The best shape of cluster for the Kondo–Heisenberg model on the face-centred cubic lattice at n = 1

Spin-½ electrons move on an infinite three-dimensional lattice. Each site i also has a localized spin ½, labelled i′. The bond vectors, in the lattice basis, are (1,0,0), (0,1,0), (0,0,1), (1,0,−1), (1,−1,0), (0,1,−1). Each site has twelve bonds.

  H = Σ_bonds [−t T_ij + J′ S_i′·S_j′] + Σ_sites J_K S_i·S_i′,

with T_ij = Σ_σ (c†_iσ c_jσ + h.c.), n_i = n_i↑ + n_i↓ and S_i the spin at i. Here t = 1, J′ = 0.5 and J_K = 1.5. There is n = 1 electron per site, and e is the ground-state energy per site.

Which of these clusters of four sites gives the highest lower bound on e? Sites are named by position, so 100 is the site at (1,0,0).
  (a) 011 012 100 101
  (b) 010 011 012 101
  (c) 001 002 010 100
  (d) 010 011 100 101
  (e) 010 011 100 110
  (f) 000 001 010 100

Bounds are rounded outwards (lower ones down, upper ones up), and a tiny safety margin can shift even round values. Gaps come from the printed numbers.

Averaging a ground state over the lattice's symmetries keeps its energy and gives equivalent terms equal means. So if a cluster operator h has the same total coefficient, for each type of term, as one cell of H − μ Σ n_i, then e − μ = ⟨h⟩, which is at least the lowest level λ of h over all sectors of particle number and Sᶻ. Each bound has its own best μ, and a cluster's means refer to a mixture of the lowest states of h with the right density. A cell has six bonds, so with the sites numbered as listed, equal weights are:
cluster | bonds | shape | weight of a bond | of a site
(a) | 12 14 34 | path | 2 | 1/4
(b) | 12 23 24 | star | 2 | 1/4
(c) | 12 13 14 34 | triangle, one dangling site | 3/2 | 1/4
(d) | 12 13 24 34 | 4-ring | 3/2 | 1/4
(e) | 12 13 14 24 34 | two triangles | 6/5 | 1/4
(f) | 12 13 14 23 24 34 | complete graph | 1 | 1/4

Upper bounds come from trial states. Uncorrelated sites, filled at random so as to minimize just the on-site terms, have energy −1.125. A Fermi sea among frozen local spins (hardly any net spin) gives e ≤ −2.8870. Separate rods holding 5/12 of the bonds, in matrix-product states of bond dimension 50, give e ≤ −2.0409. A gap is the distance from a lower bound to −2.8870, relative to the energy −1.125 + 2.8870 = 1.7620 gained over the uncorrelated sites.

Each bound is at its best μ. N lists the particle numbers in one optimal mixture, with uncertified probabilities.
cluster | equal weights | optimized weights | gap | N | seconds
(a) | −10.5817 | −10.0038 | 404% | 4 | 0.3
(b) | −8.5582 | −8.2054 | 302% | 2 (0.024), 3 (0.301), 4 (0.350), 5 (0.301), 6 (0.024) | 0.2
(c) | −8.5900 | −6.9871 | 233% | 3 (0.286), 4 (0.428), 5 (0.286) | 0.5
(d) | −7.6197 | −7.6197 | 269% | 4 | 0.2
(e) | −7.2102 | −6.2335 | 190% | 3 (0.025), 4 (0.950), 5 (0.025) | 0.4
(f) | −5.0404 | −5.0404 | 122% | 4 | 0.2

Cluster (f) is best either way. Here a cluster with more bonds always gives the better optimized bound. Reweighting helps (c) most, by 1.6029.

The weights of (a), at μ = 0, round to
  h = −3(T_12 + T_34)/2 − 3 T_14 + 1.38(S_1·S_1′ + S_4·S_4′)/2 + 0.12(S_2·S_2′ + S_3·S_3′)/2 + 1.5(S_1′·S_2′ + S_3′·S_4′)/2 + 1.5 S_1′·S_4′.
With 0, 1, 2, … electrons the lowest levels are about −1.50, −5.14, −8.76, −9.38, −10.004, −9.38, −8.76, −5.14, −1.50. The proved minimum gives e ≥ −10.0038.

The weights of (e), at μ = 2.42, round to
  h = −4.8(T_12 + T_13 + T_24 + T_34)/4 − 1.2 T_14 + 1.48(S_1·S_1′ + S_4·S_4′)/2 + 0.02(S_2·S_2′ + S_3·S_3′)/2 + 1.89(S_1′·S_2′ + S_1′·S_3′ + S_2′·S_4′ + S_3′·S_4′)/4 + 1.11 S_1′·S_4′ − 2.41(n_1 + n_4)/2 − 0.01(n_2 + n_3)/2.
The levels are about −0.83, −4.74, −8.644, −8.654, −8.657, −8.658, −8.658, −7.17, −5.67. The proved minimum gives e ≥ −8.6579 + 2.42 = −6.2379. A separate certificate, not shown, has less rounded coefficients, and its own minimum over all particle numbers gives −6.2335.

For (f) the weights, at μ = 3.74, round to
  h = −6(T_12 + T_13 + T_14 + T_23 + T_24 + T_34)/6 + 1.5(S_1·S_1′ + S_2·S_2′ + S_3·S_3′ + S_4·S_4′)/4 + 3(S_1′·S_2′ + S_1′·S_3′ + S_1′·S_4′ + S_2′·S_3′ + S_2′·S_4′ + S_3′·S_4′)/6 − 3.74(n_1 + n_2 + n_3 + n_4)/4.
The levels are about −0.75, −4.69, −8.63, −8.64, −8.780, −8.63, −8.63, −8.36, −8.23. The proved minimum gives e ≥ −8.7804 + 3.74 = −5.0404.

The gap 2.1534 of (f) splits among the terms of H by the difference of their uncertified means:
term | coefficient per site | mean in the bound | in the best trial state | part of the gap
T_ij | −6 | 0.66318 | 0.43160 | 1.389
S_i·S_i′ | 1.5 | −0.34617 | −0.03167 | 0.472
S_i′·S_j′ | 3 | −0.18067 | −0.08333 | 0.292

Two shapes can share H, each adding its own λ. Pairing (f) with (a), (b), (c), (d) or (e) gains nothing at this precision.

Result: −5.0404 ≤ e ≤ −2.8870, a gap of 122%. The lower bound comes from cluster (f), as worked above.

With J_K and J′ set to zero, the optimized bounds become (a) −8.4853, (b) −6.9283, (c) −6.0001, (d) −6.0001, (e) −5.3666 and (f) −4.0001, so the lead is unchanged.